Order of two Bloch levels at M in a tetragonal lattice with space group P4/mmm

A particle in the infinite continuum has H = −∇² + V, with

V = −0.2 C₁ − 0.2 C₂ + 0.2 C₃
C₁ = cos x + cos y
C₂ = cos z
C₃ = cos x cos z + cos y cos z

The coordinates are the phases bᵢ·r of the cell's reciprocal basis, so ∇² = ∂x² + ∂y² + 1.5∂z², with energies in units of ħ²b₁²/2m. Reciprocal vectors G = (h, j, l) have integer entries, and |G|² = h² + j² + 1.5l².

At Bloch vector k = (1/2, 1/2, 0), sector A is even under (x, y, z) → (x, −y, z) and (x, y, −z), and odd under (−x, y, z). Sector B is even under (−x, −y, −z) and (y, x, z), and odd under (−x, y, z). Bound their lowest levels, E_A and E_B, and Δ = E_B − E_A.

Bounds are rounded outwards (lower ones down, upper ones up). Percentages and bounds on Δ come from the printed numbers.

Term by term V ≥ −(0.2×2 + 0.2×1 + 0.2×2) = −1, and subdividing the cell proves V ≥ v = −0.601.

Sector A has symmetrized waves of kinetic energy 0.5, 2, 2.5, …, of which nine are needed.

function | kinetic energy t | mean square
f₁ = sin(x/2) cos(y/2) | 0.5 | 1/4
f₂ = sin(x/2) cos(y/2) cos z | 2 | 1/8
f₃ = sin(3x/2) cos(y/2) | 2.5 | 1/4
f₄ = sin(x/2) cos(3y/2) | 2.5 | 1/4
f₅ = sin(3x/2) cos(y/2) cos z | 4 | 1/8
f₆ = sin(x/2) cos(3y/2) cos z | 4 | 1/8
f₇ = sin(x/2) cos(y/2) cos 2z | 6.5 | 1/8
f₈ = sin(3x/2) cos(y/2) cos 2z | 8.5 | 1/8
f₉ = sin(x/2) cos(3y/2) cos 2z | 8.5 | 1/8

C₁f₁ = (1/2) f₃ + (1/2) f₄
C₂f₁ = f₂
C₃f₁ = (1/2) f₅ + (1/2) f₆
Vf₁ = −0.2 f₂ − 0.1 f₃ − 0.1 f₄ + 0.1 f₅ + 0.1 f₆
C₁f₂ = (1/2) f₅ + (1/2) f₆
C₂f₂ = (1/2) f₁ + (1/2) f₇
C₃f₂ = (1/4) f₃ + (1/4) f₄ + (1/4) f₈ + (1/4) f₉
Vf₂ = −0.1 f₁ + 0.05 f₃ + 0.05 f₄ − 0.1 f₅ − 0.1 f₆ − 0.1 f₇ + 0.05 f₈ + 0.05 f₉

So f₁ has energy θ = 0.5, and squared couplings (after normalization) w₂ = 0.2²/2 = 0.02, w₃ = 0.1² = 0.01, w₄ = 0.1² = 0.01, w₅ = 0.1²/2 = 0.005 and w₆ = 0.1²/2 = 0.005. Orthogonal to f₁ and f₂, H ≥ t + v ≥ 2.5 − 0.601 = 1.899. So E = 0.4719 is a lower bound if the Schur complement of H − E on f₁ and f₂ is nonnegative. Each other function lowers that by at most the product of its couplings over t + v − E, which leaves 1/4 × [[a, b], [b, c]], with
a = 0.0281 − 0.02/1.4271 − 0.01/2.9271 ≥ 0.01066
c = 0.76405 − 0.005/1.4271 − 0.01/2.9271 − 0.005/5.4271 − 0.0025/7.4271 ≥ 0.75587
|b| = |−0.1 + 0.01/1.4271 + 0.01/2.9271| ≤ 0.08958
As a > 0 and ac ≥ b², E_A ≥ 0.4719. From above, f₁ + u f₂ has energy (0.5 − 0.2 u + u²)/(1 + 0.5 u²), and u = 0.13 gives E_A ≤ 0.4868.

Sector B starts at t = 0.5, 2, 2.5, …, of which six are needed.

function | t | mean square
g₁ = sin(x/2) sin(y/2) | 0.5 | 1/4
g₂ = sin(x/2) sin(y/2) cos z | 2 | 1/8
g₃ = sin(3x/2) sin(y/2) + sin(x/2) sin(3y/2) | 2.5 | 1/2
g₄ = sin(3x/2) sin(y/2) cos z + sin(x/2) sin(3y/2) cos z | 4 | 1/4
g₅ = sin(x/2) sin(y/2) cos 2z | 6.5 | 1/8
g₆ = sin(3x/2) sin(y/2) cos 2z + sin(x/2) sin(3y/2) cos 2z | 8.5 | 1/4

C₁g₁ = −g₁ + (1/2) g₃
C₂g₁ = g₂
C₃g₁ = −g₂ + (1/2) g₄
Vg₁ = 0.2 g₁ − 0.4 g₂ − 0.1 g₃ + 0.1 g₄
C₁g₂ = −g₂ + (1/2) g₄
C₂g₂ = (1/2) g₁ + (1/2) g₅
C₃g₂ = −(1/2) g₁ + (1/4) g₃ − (1/2) g₅ + (1/4) g₆
Vg₂ = −0.2 g₁ + 0.2 g₂ + 0.05 g₃ − 0.1 g₄ − 0.2 g₅ + 0.05 g₆

Here θ = 0.5 + 0.2 = 0.7, and w₂ = 0.4²/2 = 0.08, w₃ = 0.1²×2 = 0.02 and w₄ = 0.1² = 0.01. Keeping g₁ and g₂, with E = 0.634 below 2.5 − 0.601:
a = 0.066 − 0.02/1.265 − 0.01/2.765 ≥ 0.0465
c = 0.783 − 0.005/1.265 − 0.01/2.765 − 0.02/5.265 − 0.0025/7.265 ≥ 0.7712
|b| = |−0.2 + 0.01/1.265 + 0.01/2.765| ≤ 0.1885
As a > 0 and ac ≥ b², E_B ≥ 0.634. From above, g₁ + u g₂ has energy (0.7 − 0.4 u + 1.1 u²)/(1 + 0.5 u²), and u = 0.26 gives E_B ≤ 0.649.

So far 0.1472 ≤ Δ ≤ 0.1771, which already puts A lower. Now let P project on a sector's n functions of least kinetic energy, listed above or not. Ritz's upper bound ignores the rest. Schur's lower bound keeps the couplings to them, but lowers V to −0.601 among them. Aronszajn's lowers W = V + 0.601 ≥ 0 to WP(PWP)⁻¹PW, and also bounds the second level, which Temple's inequality needs.

sector | n | Ritz (upper) | Schur | Aronszajn | Temple | (upper − best lower)/splitting | time
A | 1 | 0.500 | 0.461 | 0.463 | 0.447 | 23% | 4 ms
A | 4 | 0.4782 | 0.4760 | 0.4760 | 0.4738 | 1.3% | 4 ms
A | 11 | 0.476352 | 0.476336 | 0.476336 | 0.476277 | 0.0098% | 5 ms
A | 25 | 0.47633761 | 0.47633759 | 0.47633759 | 0.47633747 | 1.2×10⁻⁵% | 5 ms
B | 1 | 0.70 | 0.58 | 0.59 | 0.57 | 67% | 4 ms
B | 3 | 0.6410 | 0.6392 | 0.6393 | 0.6375 | 1.0% | 4 ms
B | 8 | 0.639577 | 0.639543 | 0.639543 | 0.639425 | 0.021% | 4 ms
B | 19 | 0.63954667 | 0.63954663 | 0.63954663 | 0.63954634 | 2.5×10⁻⁵% | 5 ms

Hence 0.16320902 ≤ Δ ≤ 0.16320908, and A is lower. Among all the levels at this k (uncertified), E_A is shared by bands 2 and 3 and E_B is band 4.

First-order perturbation theory gives Δ = 0.2. Second order gives 0.5 − 0.02/1.5 − 0.02/2 − 0.01/3.5 ≈ 0.47381 for A, which is provably too low, by about 1.5% of |Δ|. For B it gives 0.7 − 0.08/1.5 − 0.02/2 − 0.01/3.5 ≈ 0.63381, which is provably too low, by about 3.5% of |Δ|.

Against E_B ≈ 0.63954663 (from a more precise calculation), at n = 8 the Ritz value, 0.63957607, is 0.00002944 too high and the Schur bound, 0.63954359, is 0.00000304 too low. The omitted part of the state has mean kinetic energy 8.4 and mean potential 0.14 (uncertified), where the bound assumes −0.601. Giving every omitted function the least of their kinetic energies, 8, makes the Schur bound 0.63954136, which multiplies its error by 1.7. Using the floor −1 instead makes the Schur bound 0.63954168, which multiplies its error by 1.6.